12 + 8 unequal charges on the sphere S² with the logarithmic repulsion −ln r

20 classical particles lie on the unit sphere in ℝ³: 12 of kind A with charge q = 1 and 8 of kind B with charge q = 4. A pair at chord distance r has the energy qq′ times −ln r. Enclose the lowest total energy E₀.

Bounds are rounded outwards (lower ones down, upper ones up). Unless stated otherwise, gaps come from the printed bounds.

With t = x·y = 1 − r²/2, two unit charges have f(t) = −½ ln(2 − 2t). The zonal polynomials of S² are P₁ = t, P₂ = (3t² − 1)/2, P₃ = (5t³ − 3t)/2, P₄ = (35t⁴ − 30t² + 3)/8, … By the addition theorem, Σ_ij z_i z_j P_k(t_ij) ≥ 0 for any weights z.

First take z = q. Then any h = Σ c_k P_k ≤ f with c₁, c₂, … ≥ 0 gives E₀ ≥ [1936c₀ − 140h(1)]/2, as Σq = 44 and Σq² = 140. That is the Delsarte–Yudin problem for M = 484/35 ≈ 13.829 equal particles. If their low multipoles vanished, a particle's partners would have Σ t^j = M⟨t^j⟩ − 1, with the uniform average ⟨t^j⟩, that is −1, 3.6095, −1, 1.7657, −1, 0.9755, … The best h of degree m touches f at the nodes t of their Gauss or Radau rule, with weights w, and proves 70 Σ w f. The table uses the unrounded t and w.
m | t (w) | f(t) | lower bound
1 | −0.078 (12.83) | −0.3841 | −345.0
2 | −1 (3.14), 0.221 (9.69) | −0.6931, −0.2220 | −302.9
3 | −0.627 (6.12), 0.423 (6.7) | −0.5899, −0.07120 | −286.30
4 | −1 (1.27), −0.403 (6.07), 0.496 (5.48) | −0.6931, −0.5159, −0.003625 | −282.51
5 | −0.862 (2.48), −0.278 (5.3), 0.519 (5.04) | −0.6574, −0.4692, 0.01892 | −281.80

A single h touches f at the same t for all pairs, whatever their charges. Instead give pairs of the kinds a and b their own h_ab = c_ab + Σ G_k[a, b] P_k ≤ f. If the matrices G_k are positive semidefinite, each multipole term T_k = ½ Σ_ij q_i q_j G_k[a_i, a_j] P_k(t_ij) is nonnegative, and E is a constant plus Σ_pairs qq′(f − h_ab) + Σ T_k. A certificate of degree 4, checked in interval arithmetic, is
h_AA = −0.230488 + 0.67734 P₁ + 0.30207 P₂ + 0.15833 P₃ + 0.07094 P₄
h_AB = −0.233718 + 0.64373 P₁ + 0.25876 P₂ + 0.10732 P₃ + 0.03286 P₄
h_BB = −0.243928 + 0.6118 P₁ + 0.22167 P₂ + 0.07432 P₃ + 0.01523 P₄
The G_k pass an exact positivity test, with determinants 8.3×10⁻⁶, 3.1×10⁻⁶, 0.00025, 6.4×10⁻⁷. The constant is qq′c_ab for each pair, less ½q² Σ_k G_k[a, a] for each particle:
E₀ ≥ 66 × (−0.230488) + 384 × (−0.233718) + 448 × (−0.243928) − 6 × 1.20868 − 64 × 0.92302 = −280.565024.

Semidefinite programs give the best certificates. The middle columns are the dual optimum's nearest shell with at least 0.05 partners, as t (partners), and are uncertified.
degree | A around A | A around B | B around B | lower bound | seconds
1 | 0.029 (11) | −0.044 (12) | −0.123 (7) | −344.5 | 0.07
2 | 0.371 (9.28) | 0.268 (8.62) | 0.151 (5.46) | −302.1 | 0.1
4 | 0.721 (6.42) | 0.554 (3.9) | 0.371 (3.8) | −280.56 | 0.2
5 | 0.797 (4.11) | 0.587 (4) | 0.371 (3.56) | −279.01 | 0.2
7 | 0.829 (2.71) | 0.619 (4.08) | 0.364 (3.37) | −278.347 | 0.3
12 | 0.842 (1.99) | 0.643 (3.89) | 0.383 (2.87) | −277.959 | 0.6
20 | 0.842 (1.99) | 0.643 (3.87) | 0.383 (2.88) | −277.958 | 1.3

The best of 800 numerical descents (point group C1) has its nearest pairs in these ranges (up to four in a row).
pairs | t (partners) | energy of all such pairs
A around A | 0.87 to 0.8 (2.33), 0.55 to 0.38 (2.17), 0.25 to 0.19 (0.5), 0.1 to −0.25 (3.33) | −10.302
A around B | 0.68 to 0.58 (3.5), 0.3 to 0.04 (1.88), −0.08 to −0.09 (0.38), −0.17 to −0.47 (3.75) | −111.368
B around B | 0.44 to 0.34 (3), −0.06 to −0.14 (1.25), −0.3 (0.25), −0.54 to −0.6 (0.75) | −156.186
So −277.958 ≤ E₀ ≤ −277.856. Relative to the correlation energy (the 104.4 saved over random positions), the gap is 3.8% with a single h of degree 5, and with matrices 64% at degree 1, 23% at 2, 2.6% at 4, 1.1% at 5, 0.47% at 7, 0.099% at 12 and 0.098% at 20.

From unrounded values, the last gap comes from f − h on AB pairs (16%), f − h on BB pairs (14%), T₇ (12%), T₉ (9%) and other terms, each no larger (49% in all). In the degree-20 certificate, the top eigenvectors of G₁, G₂, …, times the charges, weight a B 3.72, 3.2, 2.46, 1.6, 0.67, −0.21, −0.95, −1.46 times as much as an A, against the charge ratio 4.